Contact forces on a line: energy bounds for AAABC with masses 1 : 1 : 4

Particles on a continuous line, at zero total momentum, have H = Σpᵢ²/2mᵢ − Σgᵢⱼ δ(xᵢ − xⱼ), with ħ = 1, masses m_A = 1, m_B = 1 and m_C = 4, and couplings g_AA = −1, g_AB = 4, g_AC = 2 and g_BC = 0. Like particles are bosons. Bound the bottom E of the spectrum of AAABC, and test its stability.

Bounds given as decimals are rounded outwards (lower ones down, upper ones up), and decimal values of ε down. Percentages come from the printed numbers.

Pairs. If the kinetic energy is shared out as Σaᵢⱼpᵢⱼ², with pᵢⱼ conjugate to xᵢ − xⱼ, each attractive pair contributes at least −g²/4a. With μ the reduced mass, the naive a = 1/(8μ) drops the pairs' overall motion, and Hall and Post's a = (mᵢ + mⱼ)/(2μΣm) does not. Their optimized version also mixes spectators' momenta into each pᵢⱼ (particles are numbered alphabetically). Percentages are gaps to the best upper bound, relative to its size.
The attractive pairs AB and AC get a = (1/4, 5/32) and E ≥ 3 × (−16) + 3 × (−32/5) = −336/5 (281%), or a = (1/4, 25/64) and E ≥ 3 × (−16) + 3 × (−64/25) = −1392/25 (215%). With p₁₄ = (p₁ − p₄)/2 − (6/35)(p₂ + p₃) − (3/70)p₅ and p₁₅ = (p₁ − p₅)/2 − (29/130)(p₂ + p₃) − (11/130)p₄, the shares can be a = (0.71633, 0.33792), rounded down, and E ≥ −25.63 (45%).

Orderings. Cut space into the orderings of the particles, and split each contact's g into shares y and y′ for the two orderings that meet there. In one ordering, give the particles numbers u that step up by y from left to right. Completing the squares |∂ᵢΨ + 2mᵢuᵢΨ|², with Σmu shifted to 0, absorbs those shares and leaves the energy ε = −2[Σmu² − (Σmu)²/Σm], so E ≥ min ε. One choice is y = g/2. Another is Barta's, 2mᵢuᵢ = −∂ᵢ ln ψ for ψ = exp(−Σκᵢⱼ|xᵢ − xⱼ|) with κ = μg, and then ε is ψ's local energy. Mirror images are counted together.
Here κ = −1/2 (AA), 2 (AB), 8/5 (AC) and 0 (BC).
ordering | ε for y = g/2 | 2mu from ψ | its ε
AAABC | −151/16 | −13/5, −18/5, −23/5, 6, 24/5 | −1033/25
AAACB | −31/16 | −13/5, −18/5, −23/5, 24/5, 6 | −1033/25
AABAC | −1039/16 | −13/5, −18/5, 2, −3/5, 24/5 | −373/25
AABCA | −207/16 | −13/5, −18/5, 2, 8/5, 13/5 | −389/25
AACAB | −335/16 | −13/5, −18/5, 8/5, −7/5, 6 | −729/25
AACBA | −167/16 | −13/5, −18/5, 8/5, 2, 13/5 | −389/25
ABAAC | −599/16 | −13/5, −2, 2/5, −3/5, 24/5 | −213/25
ABACA | −56 | −13/5, −2, 2/5, 8/5, 13/5 | −229/25
ACAAB | −59/4 | −13/5, −8/5, −2/5, −7/5, 6 | −569/25
BAAAC | −119/16 | −6, 7/5, 2/5, −3/5, 24/5 | −553/25
Halving is limited by AABAC, where u = (0, −1/2, 3/2, 7/2, 9/2) and E ≥ −2[383/4 − (45/2)²/8] = −1039/16 (268%). Barta's choice is limited by AAABC, and gives E ≥ −1033/25 (134%).

Best shares. Maximizing min ε, with y + y′ ≥ g at each contact, is a convex problem, whose solution is rounded here. The last column compares its multipliers with the orderings' probabilities in the best one-term trial state, each rounded so that they add up to 1.
ordering | y | ε | probability
AAABC | −0.5, −0.5, 3.6, −1.43 | −18.62 | 0.075 / 0.047
AAACB | −0.5, −0.5, 2.17, 1.43 | −18.62 | 0.072 / 0.046
AABAC | −0.5, 2, 0.4, 0.44 | −18.45 | 0.076 / 0.087
AABCA | −0.5, 2.59, −0.49, 1.56 | −18.61 | 0.140 / 0.149
AACAB | −0.5, 1.53, −0.17, 2.59 | −18.56 | 0.113 / 0.084
AACBA | −0.5, 1.9, 0.49, 1.41 | −18.64 | 0.138 / 0.146
ABAAC | 0.7, 2, −0.5, 0.71 | −18.69 | 0.076 / 0.103
ABACA | 1, 1.41, 0.1, 1.29 | −18.51 | 0.138 / 0.177
ACAAB | 0.99, 0.47, −0.5, 3 | −18.59 | 0.112 / 0.102
BAAAC | 3.3, −0.5, −0.5, 1.01 | −18.62 | 0.060 / 0.059
So E ≥ −18.69, and with six decimals in y, E ≥ −18.59 (5.3%, 0.09 s).

Upper bounds. The state exp(−Σ c × gap between neighbours) is continuous if each rate c depends only on the two groups that the gap separates, and an ordering then has weight Π1/c, as does its mirror image.
Barta's ψ has c = 13/5 (A|AABC), 6 (B|AAAC), 24/5 (C|AAAB), 31/5 (AA|ABC), 23/5 (AB|AAC), 21/5 (AC|AAB) and 54/5 (BC|AAA), and the weighted mean of its ε gives E ≤ −16.73. Rates (3.1, 5.4, 5.3, 6.3, 5.3, 5.2, 9.6) give −17.49, and a sum of six such terms gives −17.65 (8.5 s).

Result. The same method bounds the fragments, whose energies are the break-up thresholds. For the whole cluster, −18.59 ≤ E ≤ −17.65. The thresholds obey E(AABC) ≥ −12.67, E(AAAB) ≥ −10.92, E(AAB) + E(AC) ≥ −9.30 and E(AAC) + E(AB) ≥ −6.62, and the rest are no lower than the last, so AAABC is stable by at least 4.9.